Lower bounds from smaller clusters, for charges (−1, +3, −1, −1) of masses (10, 1.5, 1.5, 1)

Four point charges move in continuous three-dimensional space, with H = Σ pᵢ²/2mᵢ + Σᵢ<ⱼ qᵢqⱼ/rᵢⱼ and ħ = 1. Particles 1 to 4 have charges −1, +3, −1, −1 and masses 10, 1.5, 1.5, 1. E is the bottom of the spectrum, at zero total momentum. Labels such as 12 name groups of particles. Bound E by splitting H.

Bounds are rounded outwards (lower ones down, upper ones up). Gaps, and percentages of them, come from the printed numbers.

If H is split into pieces, E is at least the sum of their ground energies. An attraction −g/r with kinetic energy νk²/2, where the momentum k is conjugate to the separation, has the ground energy −g²/(2ν). An isolated pair has ν = 1/mᵢ + 1/mⱼ:
attracting pairs | g | ν | energy alone
12 | 3 | 23/30 | −5.870
23 | 3 | 4/3 | −3.375
24 | 3 | 5/3 | −2.7

Drop the repulsions (13, 14, 34) and divide each particle's kinetic energy equally among its attractions. Rounded down, the pairs get ν₁₂ = 0.3222; ν₂₃ = 8/9; ν₂₄ = 11/9, so E ≥ −½[9/0.3222 + 9/(8/9) + 9/(11/9)] ≥ −22.711. Better, particle 2 gives 0.92 to 12 and 0.08 to 23. Then ν₁₂ = 0.7133; ν₂₃ = 0.72; ν₂₄ = 1, and E ≥ −½[9/0.7133 + 9/0.72 + 9/1] ≥ −17.059.

At zero total momentum p₁ can be eliminated, and any combination Σcₙpₙ with cⱼ − cᵢ = 1 (and c₁ = 0) is conjugate to the separation of i and j. A semidefinite program picks
k₁₂ = p₂ + 0.42p₃ + 0.4p₄, ν₁₂ = 0.676
k₂₃ = −0.23p₂ + 0.77p₃ − 0.01p₄, ν₂₃ = 1.075
k₂₄ = −0.15p₂ − 0.01p₃ + 0.85p₄, ν₂₄ = 1.359
To three decimals, Σνk² is 0.763p₂² + 0.757p₃² + 1.09p₄² + 0.191p₂·p₃ + 0.199p₂·p₄ + 0.187p₃·p₄, and twice the kinetic energy is 0.767p₂² + 0.767p₃² + 1.1p₄² + 0.2p₂·p₃ + 0.2p₂·p₄ + 0.2p₃·p₄. Unrounded, the latter minus the former is positive semidefinite. So E ≥ −½[9/0.676 + 9/1.075 + 9/1.359] ≥ −14.155.

A triple can also keep part of a repulsion. Each takes a positive part of the kinetic form, which fixes its three ν (rounded here, with their shares of the isolated values; the rest of each is spent in triples that lack that pair). Its energy is at least inf (hφ)/φ for its Hamiltonian h and any φ > 0 (Barta). Here log φ is a polynomial of 255 terms in compactified distances, and Bernstein expansions verify the infimum. With optimized shares:
123: potential −2.01/r₁₂ − 1.83/r₂₃ + 1/r₁₃, with ν₁₂ = 0.5067 (66%), ν₂₃ = 0.7670 (58%), ν₁₃ = 0.3267 (43%). Its pair 12 alone would have −3.987, and the triple is above −4.8842.
124: potential −0.99/r₁₂ − 1.71/r₂₄ + 1/r₁₄, with ν₁₂ = 0.2474 (32%), ν₂₄ = 0.8439 (51%), ν₁₄ = 0.4709 (43%). Its pair 12 alone would have −1.981, and the triple is above −2.4773.
234: potential −1.17/r₂₃ − 1.29/r₂₄ + 1/r₃₄, with ν₂₃ = 0.5085 (38%), ν₂₄ = 0.6588 (40%), ν₃₄ = 0.6720 (40%). Its pair 23 alone would have −1.346, and the triple is above −1.5509.
So E ≥ −4.8842 − 2.4773 − 1.5509 ≥ −8.913.

From above, 200 correlated Gaussians give E ≤ −8.735, in ball arithmetic. Relative to that energy:
pieces | E ≥ | gap | seconds
pairs, equal shares | −22.711 | 160% | –
pairs, tuned shares | −17.059 | 95% | –
pairs, mixed momenta | −14.155 | 62% | 0.02
triples | −8.913 | 2.0% | 49
Thus −8.913 ≤ E ≤ −8.735, from the row for triples. Triples close 97% of the gap that pairs leave.

The rest is uncertified. The triples' own trial energies add up to −8.884, so up to about 16% of their gap comes from bounding them, and the rest from the splitting. With the repulsions dropped, the best triples would give about −13.8. In the Gaussian state the repulsion is 1.71 (13), 1.14 (14) and 0.876 (34), or 69% of the pairs' gap of 5.420. Each triple's mean in that state exceeds its bound. The last column is the loss, relative to |E|, of the best splitting without that triple and its copies.
triple | mean | excess, over all copies | loss without it
123 | −4.8298 | 0.0544 | 25%
124 | −2.4208 | 0.0565 | 17%
234 | −1.4847 | 0.0662 | 11%

The relaxations' optimal ⟨1/r⟩, beside the Gaussian state's:
pairs | coupling | pairs' optimum | triples' optimum | Gaussians
12 | −3 | 4.44 | 3.9 | 3.94
13 | +1 | dropped | 1.7 | 1.71
14 | +1 | dropped | 1.2 | 1.14
23 | −3 | 2.79 | 1.9 | 1.92
24 | −3 | 2.21 | 1.3 | 1.21
34 | +1 | dropped | 0.83 | 0.876